A lower bound worked in full for cyclic Si₃⁻, (5e, 4o)

The model geometry is C2v, with these bond lengths in Å: Si1–Si2 2.42; Si1–Si3, Si2–Si3 2.25. H is the Coulomb Hamiltonian of 5 electrons in the 4 natural orbitals of a ²A₁ CASSCF/def2-SVP solution, with 19 inner orbitals (10 a₁, 1 a₂, 2 b₁, 6 b₂) kept full.

Orbitals (C2v labels; main atomic weights):
1 (b₂): mixed; Si1/Si2 3s 62%, Si3 3p 25%
2 (b₁): π(Si–Si); Si1/Si2 3p 68%, Si3 3p 30%
3 (a₁): σ(Si1–Si2); Si1/Si2 3p 79%, Si3 3p 17%
4 (a₂): π*(Si1–Si2); Si1/Si2 3p 96%

With E_pq = Σ_σ a†_pσ a_qσ, and leaving out the constant energy of the nuclei and inner orbitals, H = Σ h_pq E_pq + ½ Σ (pq|rs)(E_pq E_rs − δ_qr E_ps). The integrals below, rounded to whole millihartrees (mEh), define this finite model, whose lower bounds say nothing about the continuum. Those not related to them by permutation symmetry are zero.
h₁₁ = −1345, h₂₂ = −1123, h₃₃ = −1050, h₄₄ = −958
(11|11) = 295, (22|22) = 274, (33|33) = 268, (44|44) = 282, (11|22) = 261, (11|33) = 262, (11|44) = 272, (22|33) = 243, (22|44) = 264, (33|44) = 249
(12|12) = 21, (13|13) = 44, (14|14) = 42, (23|23) = 8, (24|24) = 63, (34|34) = 11
(12|34) = −10, (13|24) = −36, (14|23) = −6

Enclose its lowest doublet energy E by a trial state and a certificate short enough to check.

Energy bounds are rounded outwards (lower ones down, upper ones up), and floors on eigenvalues and the certificate's constant are rounded down. Gaps come from the printed energies.

The determinant Φ with occupations |2210⟩ has E₀ = 2h₁₁ + 2h₂₂ + h₃₃ + (11|11) + (22|22) + 4(11|22) + 2(11|33) + 2(22|33) − 2(12|12) − (13|13) − (23|23) = −3457. These orthogonal functions have its spin:
E₄₂²Φ/2, with coupling to Φ (24|24) = 63, lies −2h₂₂ + 2h₄₄ − (22|22) + (44|44) − 4(11|22) + 4(11|44) − 2(22|33) + 2(33|44) + 2(12|12) − 2(14|14) + (23|23) − (34|34) = 349 above it
E₃₁E₄₂Φ, with squared norm 2 and coupling to Φ 2(13|24) − (14|23) = −66
E₄₁²Φ/2, with coupling to Φ (14|14) = 42
On Φ and these, H − E₀ has the lower triangle [0; 63, 349; −66, −62, 945; 42, 21, 16, 696]. The coefficients 1, −0.16, 0.06, −0.06 give E ≤ −3457 − 16.7996/1.0364 ≤ −3473.20. Full CI, which is numerically exact, gives E ≤ −3473.504, so the correlation energy E₀ − E is 16.504 mEh.

On 5 electrons, H is a sum over pairs of K = (h + h′)/4 + v, where h and h′ act on the pair's two electrons and v is their repulsion. A doublet has on average 4 singlet and 6 triplet pairs. Each costs at least K's lowest eigenvalue for its spin (the D condition). The normalized pair 11 has 2×(−1345)/4 + 295 = −377.5, and 12 has (−1345 − 1123)/4 + 261 ± 21. Here are K's blocks, as rounded lower triangles, each with a floor on its eigenvalues that was proved by exact elimination.
Singlet 11, 22, 33, 44: [−377.5; 21.0, −287.5; 44.0, 8.0, −257.0; 42.0, 63.0, 11.0, −197.0] ≥ −399.1
Singlet 12, 34: [−335.0; −42.0, −242.0] ≥ −351.2
Singlet 13, 24: [−292.8; −16.0, −193.3] ≥ −295.4
Singlet 14, 23: [−261.8; −46.0, −292.3] ≥ −325.6
Triplet 12, 34: [−377.0; −30.0, −264.0] ≥ −384.5
Triplet 13, 24: [−380.8; −4.0, −319.3] ≥ −381.1
Triplet 14, 23: [−345.8; 26.0, −308.3] ≥ −359.2
So E ≥ −4×399.1 − 6×384.5 = −3903.4, a gap of 2605% of the correlation energy.

Holes give the Q condition. The full shell has the Fock elements F₁₁ = −1345 + 295 + 2×261 − 21 + 2×262 − 44 + 2×272 − 42 = 433, F₂₂ = −1123 + 274 + 2×261 − 21 + 2×243 − 8 + 2×264 − 63 = 595, F₃₃ = −1050 + 268 + 2×262 − 44 + 2×243 − 8 + 2×249 − 11 = 663 and F₄₄ = −958 + 282 + 2×272 − 42 + 2×264 − 63 + 2×249 − 11 = 778, and the energy tr(h + F) = −2007. Its 3 holes have −F for h and the same repulsion, and form 1.5 singlet and 1.5 triplet pairs.
Singlet 11, 22, 33, 44: [−138.0; 21.0, −321.0; 44.0, 8.0, −395.0; 42.0, 63.0, 11.0, −496.0] ≥ −519.5
Singlet 12, 34: [−232.0; −42.0, −460.5] ≥ −468.0
Singlet 13, 24: [−242.0; −16.0, −359.5] ≥ −361.7
Singlet 14, 23: [−291.5; −46.0, −378.0] ≥ −397.9
Triplet 12, 34: [−274.0; −30.0, −482.5] ≥ −486.8
Triplet 13, 24: [−330.0; −4.0, −485.5] ≥ −485.7
Triplet 14, 23: [−375.5; 26.0, −394.0] ≥ −412.4
So E ≥ −2007 − 1.5×519.5 − 1.5×486.8 ≥ −3516.5, a gap of 261%.

Subtracting squares first does better. Let γ_pq = ⟨E_pq⟩ and Γ_pq,rs = Σ_στ ⟨a†_pσ a†_qτ a_sτ a_rσ⟩ = Γ_qp,sr = Γ_rs,pq in a real state, so that ⟨H⟩ = Σ h_pq γ_pq + ½ Σ (pr|qs) Γ_pq,rs. ‖B‖² is ⟨B†B⟩ summed over any spin components, P†_pq = a†_p↑a†_q↓ + a†_q↑a†_p↓ (one term if p = q), and σ_pq = a†_p σ a_q with Pauli's matrices.
s₁ = ‖P†₁₃ − 0.44P†₂₄‖² = 2.3872 − γ₁₁ − 0.1936γ₂₂ − γ₃₃ − 0.1936γ₄₄ + Γ₁₃,₁₃ + Γ₁₃,₃₁ + 0.1936Γ₂₄,₂₄ + 0.1936Γ₂₄,₄₂ − 0.88Γ₁₃,₂₄ − 0.88Γ₁₃,₄₂
s₂ = ‖E₁₂ − 0.64E₃₄ + 0.36E₂₁‖² = 0.1296γ₁₁ + γ₂₂ + 0.4096γ₄₄ + 1.1296Γ₁₂,₂₁ + 0.4096Γ₃₄,₄₃ + 0.72Γ₁₁,₂₂ − 0.4608Γ₁₃,₂₄ − 1.28Γ₁₄,₂₃
s₃ = ‖P†₁₄ + 0.1P†₂₃‖² = 2.02 − γ₁₁ − 0.01γ₂₂ − 0.01γ₃₃ − γ₄₄ + Γ₁₄,₁₄ + Γ₁₄,₄₁ + 0.01Γ₂₃,₂₃ + 0.01Γ₂₃,₃₂ + 0.2Γ₁₄,₂₃ + 0.2Γ₁₄,₃₂
s₄ = ‖E₂₄ − 0.6E₁₃ + 0.24E₄₂ − 0.14E₃₁‖² = 0.0196γ₁₁ + 0.0576γ₂₂ + 0.36γ₃₃ + γ₄₄ + 0.3796Γ₁₃,₃₁ + 1.0576Γ₂₄,₄₂ + 0.168Γ₁₁,₃₃ − 0.568Γ₁₂,₃₄ − 1.2672Γ₁₄,₃₂ + 0.48Γ₂₂,₄₄
s₅ = ‖σ₁₄ − 0.09σ₄₁ + 0.08σ₃₂‖² = 0.0243γ₁₁ + 0.0192γ₂₂ + 3γ₄₄ − 2.0162Γ₁₄,₁₄ − 1.0081Γ₁₄,₄₁ − 0.0128Γ₂₃,₂₃ − 0.0064Γ₂₃,₃₂ + 0.54Γ₁₁,₄₄ − 0.32Γ₁₂,₃₄ − 0.16Γ₁₂,₄₃ + 0.0288Γ₁₃,₂₄ + 0.0144Γ₁₃,₄₂
s₆ = ‖P†₂₂ + 0.2P†₄₄ + 0.1P†₃₃‖² = 1.05 − γ₂₂ − 0.01γ₃₃ − 0.04γ₄₄ + 0.5Γ₂₂,₂₂ + 0.005Γ₃₃,₃₃ + 0.02Γ₄₄,₄₄ + 0.1Γ₂₂,₃₃ + 0.2Γ₂₂,₄₄ + 0.02Γ₃₃,₄₄
s₇ = ‖P†₃₃ + 0.71P†₁₁ + 0.06P†₄₄‖² = 1.5077 − 0.5041γ₁₁ − γ₃₃ − 0.0036γ₄₄ + 0.25205Γ₁₁,₁₁ + 0.5Γ₃₃,₃₃ + 0.0018Γ₄₄,₄₄ + 0.71Γ₁₁,₃₃ + 0.0426Γ₁₁,₄₄ + 0.06Γ₃₃,₄₄
s₈ = ‖P†₂₃ − 0.1P†₁₄‖² = 2.02 − 0.01γ₁₁ − γ₂₂ − γ₃₃ − 0.01γ₄₄ + 0.01Γ₁₄,₁₄ + 0.01Γ₁₄,₄₁ + Γ₂₃,₂₃ + Γ₂₃,₃₂ − 0.2Γ₁₄,₂₃ − 0.2Γ₁₄,₃₂
s₉ = ‖E₁₃ + 0.58E₂₄ − 0.07E₃₁ + 0.05E₄₂‖² = 0.0049γ₁₁ + 0.0025γ₂₂ + γ₃₃ + 0.3364γ₄₄ + 1.0049Γ₁₃,₃₁ + 0.3389Γ₂₄,₄₂ − 0.14Γ₁₁,₃₃ + 0.0188Γ₁₂,₃₄ + 1.153Γ₁₄,₃₂ + 0.058Γ₂₂,₄₄
s₁₀ = ‖E₂₁ + 0.35E₃₄ − 0.14E₁₂‖² = γ₁₁ + 0.0196γ₂₂ + 0.1225γ₄₄ + 1.0196Γ₁₂,₂₁ + 0.1225Γ₃₄,₄₃ − 0.28Γ₁₁,₂₂ + 0.7Γ₁₃,₂₄ − 0.098Γ₁₄,₂₃

In ⟨H⟩ − 14.2s₁ − 30s₂ − 127.4s₃ − 86s₄ − 66.3s₅ − 62s₆ − 40s₇ − 26s₈ − 16s₉ − 6s₁₀, these coefficients change:
constant: −2.3872×14.2 − 2.02×127.4 − 1.05×62 − 1.5077×40 − 2.02×26 ≥ −469.18
γ₁₁: −1345 + 14.2 − 0.1296×30 + 127.4 − 0.0196×86 − 0.0243×66.3 + 0.5041×40 + 0.01×26 − 0.0049×16 − 6 ≈ −1196.24
γ₂₂: −1123 + 0.1936×14.2 − 30 + 0.01×127.4 − 0.0576×86 − 0.0192×66.3 + 62 + 26 − 0.0025×16 − 0.0196×6 ≈ −1067.36
γ₃₃: −1050 + 14.2 + 0.01×127.4 − 0.36×86 + 0.01×62 + 40 + 26 − 16 ≈ −1014.87
γ₄₄: −958 + 0.1936×14.2 − 0.4096×30 + 127.4 − 86 − 3×66.3 + 0.04×62 + 0.0036×40 + 0.01×26 − 0.3364×16 − 0.1225×6 ≈ −1128.27
Γ₁₁,₁₁: 147.5 − 0.25205×40 ≈ 137.42
Γ₁₂,₂₁: 21 − 1.1296×30 − 1.0196×6 ≈ −19.01
Γ₁₃,₁₃: 262 − 14.2 = 247.8
Γ₁₃,₃₁: 44 − 14.2 − 0.3796×86 − 1.0049×16 ≈ −18.92
Γ₁₄,₁₄: 272 − 127.4 + 2.0162×66.3 − 0.01×26 ≈ 278.01
Γ₁₄,₄₁: 42 − 127.4 + 1.0081×66.3 − 0.01×26 ≈ −18.82
Γ₂₂,₂₂: 137 − 0.5×62 = 106
Γ₂₃,₂₃: 243 − 0.01×127.4 + 0.0128×66.3 − 26 ≈ 216.57
Γ₂₃,₃₂: 8 − 0.01×127.4 + 0.0064×66.3 − 26 ≈ −18.85
Γ₂₄,₂₄: 264 − 0.1936×14.2 ≈ 261.25
Γ₂₄,₄₂: 63 − 0.1936×14.2 − 1.0576×86 − 0.3389×16 ≈ −36.13
Γ₃₃,₃₃: 134 − 0.005×62 − 0.5×40 = 113.69
Γ₃₄,₄₃: 11 − 0.4096×30 − 0.1225×6 ≈ −2.02
Γ₄₄,₄₄: 141 − 0.02×62 − 0.0018×40 ≈ 139.69
Γ₁₁,₂₂: 21 − 0.72×30 + 0.28×6 = 1.08
Γ₁₁,₃₃: 44 − 0.168×86 − 0.71×40 + 0.14×16 ≈ 3.39
Γ₁₁,₄₄: 42 − 0.54×66.3 − 0.0426×40 ≈ 4.49
Γ₁₂,₃₄: −72 + 0.568×86 + 0.32×66.3 − 0.0188×16 ≈ −2.24
Γ₁₂,₄₃: −12 + 0.16×66.3 ≈ −1.39
Γ₁₃,₂₄: −20 + 0.88×14.2 + 0.4608×30 − 0.0288×66.3 − 0.7×6 ≈ 0.21
Γ₁₃,₄₂: −12 + 0.88×14.2 − 0.0144×66.3 ≈ −0.46
Γ₁₄,₂₃: −20 + 1.28×30 − 0.2×127.4 + 0.2×26 + 0.098×6 ≈ −1.29
Γ₁₄,₃₂: −72 − 0.2×127.4 + 1.2672×86 + 0.2×26 − 1.153×16 ≈ −1.75
Γ₂₂,₃₃: 8 − 0.1×62 = 1.8
Γ₂₂,₄₄: 63 − 0.48×86 − 0.2×62 − 0.058×16 ≈ 8.39
Γ₃₃,₄₄: 11 − 0.02×62 − 0.06×40 = 7.36
Sharing each, unrounded, among its equal moments gives new integrals, and a new K.
Singlet 11, 22, 33, 44: [−323.28; 1.08, −321.68; 3.39, 1.80, −280.05; 4.49, 8.39, 7.36, −284.76] ≥ −323.98
Singlet 12, 34: [−323.91; −1.81, −288.81] ≥ −324.01
Singlet 13, 24: [−323.90; −0.12, −323.78] ≥ −323.98
Singlet 14, 23: [−321.94; −1.52, −322.83] ≥ −323.97
Triplet 12, 34: [−285.89; −0.42, −284.76] ≥ −286.04
Triplet 13, 24: [−286.05; 0.33, −251.53] ≥ −286.06
Triplet 14, 23: [−284.29; 0.23, −285.13] ≥ −285.20
So E ≥ −469.18 − 4×324.01 − 6×286.06 = −3481.58, a gap of 49%, and with the short trial state −3481.58 ≤ E ≤ −3473.20.

What each square buys, with the weights optimized afresh each time:
square | E ≥ with those up to it | E ≥ with all but it
s₁ | −3835 | −3497.5
s₂ | −3760 | −3602.5
s₃ | −3705 | −3641.0
s₄ | −3614.8 | −3630.4
s₅ | −3553.8 | −3610.7
s₆ | −3530.6 | −3550.3
s₇ | −3517.5 | −3512.3
s₈ | −3506.0 | −3505.1
s₉ | −3492.2 | −3505.0
s₁₀ | −3480.0 | −3492.2

A semidefinite program over all squares of aa, a†a† and a†a (DQG) certifies −3474.238 (a gap of 4.4%, in 0.07 s). Adding T1 and T2′, the sums of two squares of cubic operators whose three-electron terms cancel, gives −3473.520 (a gap of 0.097%, in 0.2 s).